Entropy of multiple bonds with restricted valence on the square lattice

Each edge of the infinite square lattice has a bond order from 0 to 2, and the four orders at a vertex must sum to 3. All such assignments have weight 1. Bound κ = lim Z^(1/N), where Z sums these weights on a rectangle of N vertices, with the outgoing edges free. The entropy per vertex is ln κ.

Bounds are rounded outwards (lower ones down, upper ones up). Gaps and percentages come from the printed numbers.

Let λₙ and μₙ be the growth factors of Z per row on an open strip and on a cylinder, with rows of n vertices. Building Z column by column instead uses a matrix S that is symmetric, because the weights are mirror symmetric. Rayleigh's principle for S, with half of a strip as trial vector, gives κ^(n−m) ≥ λₙ/λₘ for even m < n, and tr Sⁿ gives κⁿ ≤ μₙ for even n (Calkin–Wilf).

Each growth factor is the top eigenvalue of a transfer matrix T, in which a row stands for the n edges that lead to the next. Rows equivalent under spatial symmetry form one class. Entry (i, j) sums the weights of all rows of class j that can follow one of class i. Rows that are forbidden, or that nothing can follow, are left out.

With no vertices a row is one free edge, so λ₀ = 3.
Strip of 1, on 0, 1, 2: T = [2 3 2; 3 2 1; 2 1 0] has the characteristic factor x³ − 4x² − 10x − 2, so λ₁ ≈ 5.7876.
Strip of 2, on 00, 01, 02, 11, 12, 22: T = [2 4 2 3 4 2; 2 4 2 2 3 1; 1 2 2 1 1 0; 3 4 2 2 2 1; 2 3 1 1 1 0; 2 2 0 1 0 0] maps (26, 22, 11, 23, 14, 10) to (307, 260, 129, 272, 166, 119), so 129/11 ≤ λ₂ ≤ 119/10. Numerically, λ₂ ≈ 11.818.
Cylinder of 2, joined both ways round, on 00, 01, 02, 11, 12, 22: T = [2 0 0 3 0 2; 0 3 0 0 2 0; 0 0 2 0 0 0; 3 0 0 2 0 1; 0 2 0 0 1 0; 2 0 0 1 0 0] has the characteristic factor x³ − 4x² − 10x − 2, so μ₂ ≈ 5.7876.
Strip of 3, on 000, 001, 002, 010, 011, 012, 020, 021, 022, 101, 102, 111, 112, 121, 122, 202, 212, 222: T = [2 4 2 1 4 4 0 2 2 2 2 3 4 2 4 0 1 2; 2 3 1 2 5 3 1 3 3 1 0 2 2 2 3 0 0 1; 1 1 0 2 3 1 1 3 2 0 0 1 0 1 1 0 0 0; 1 4 4 0 2 2 0 0 0 3 4 2 4 1 2 1 2 1; 2 5 3 1 3 3 0 1 1 2 2 2 3 1 2 0 1 1; 2 3 1 1 3 2 0 1 1 1 0 1 1 1 1 0 0 0; 0 2 2 0 0 0 0 0 0 2 4 1 2 0 0 2 1 0; 1 3 3 0 1 1 0 0 0 2 3 1 2 0 0 1 1 0; 1 3 2 0 1 1 0 0 0 1 1 1 1 0 0 0 0 0; 2 2 0 3 4 2 2 4 2 0 0 1 0 2 2 0 0 0; 1 0 0 2 2 0 2 3 1 0 0 0 0 1 0 0 0 0; 3 4 2 2 4 2 1 2 2 1 0 2 2 1 2 0 0 1; 2 2 0 2 3 1 1 2 1 0 0 1 0 1 1 0 0 0; 2 4 2 1 2 2 0 0 0 2 2 1 2 0 0 0 1 0; 2 3 1 1 2 1 0 0 0 1 0 1 1 0 0 0 0 0; 0 0 0 1 0 0 2 2 0 0 0 0 0 0 0 0 0 0; 1 0 0 2 2 0 1 2 0 0 0 0 0 1 0 0 0 0; 2 2 0 1 2 0 0 0 0 0 0 1 0 0 0 0 0 0] maps (32, 28, 14, 24, 27, 17, 10, 14, 11, 22, 9, 27, 15, 18, 13, 3, 8, 9) to (771, 671, 338, 576, 649, 421, 235, 341, 261, 521, 225, 645, 373, 443, 321, 72, 190, 225), so 235/10 ≤ λ₃ ≤ 225/9. Numerically, λ₃ ≈ 24.164.
Cylinder of 3, on 000, 001, 002, 011, 012, 022, 111, 112, 122, 222: T = [0 3 0 0 6 0 1 0 3 0; 1 0 2 3 0 1 0 3 0 1; 0 2 0 0 2 0 1 0 1 0; 0 3 0 0 4 0 1 0 2 0; 1 0 1 2 0 1 0 1 0 0; 0 1 0 0 2 0 0 0 0 0; 1 0 3 3 0 0 0 3 0 1; 0 3 0 0 2 0 1 0 1 0; 1 0 1 2 0 0 0 1 0 0; 0 3 0 0 0 0 1 0 0 0] maps (38, 34, 20, 31, 19, 9, 35, 24, 18, 17) to (305, 269, 159, 249, 153, 72, 280, 193, 144, 137), so 269/34 ≤ μ₃ ≤ 137/17. Numerically, μ₃ ≈ 7.9983.

Each eigenvalue lies between a Rayleigh quotient and the largest ratio (Tv)ᵢ/vᵢ of a positive vector (Collatz–Wielandt), and what follows uses those enclosures unrounded, or the exact values. The table skips some odd n, takes the best m, and gives the least gap so far in ln κ over the entropy, Δ ≈ 0.73 per vertex.
n | m | κ ≥ | κ ≤ | gap/Δ | time
1 | 0 | 1.9291 | – | – | <0.01 s
2 | 0 | 1.9847 | 2.4058 | 26% | <0.01 s
3 | 2 | 2.0447 | – | 22% | <0.01 s
4 | 2 | 2.0495 | 2.1385 | 5.8% | <0.01 s
5 | 4 | 2.0576 | – | 5.3% | <0.01 s
6 | 4 | 2.0587 | 2.0967 | 2.5% | <0.01 s
8 | 6 | 2.0618 | 2.0830 | 1.4% | 0.09 s
10 | 8 | 2.0632 | 2.0767 | 0.89% | 1 s
12 | 10 | 2.0639 | 2.0734 | 0.63% | 18 s

Parity matters here: μ₃^(1/3) = 2.000 is below κ.

Altogether 0.7245 ≤ ln κ ≤ 0.7292. Averaging each vertex weight independently, like Pauling, gives κ ≈ 9 × 16/81 = 1.7778, whose logarithm lies 20% of Δ below the lower bound.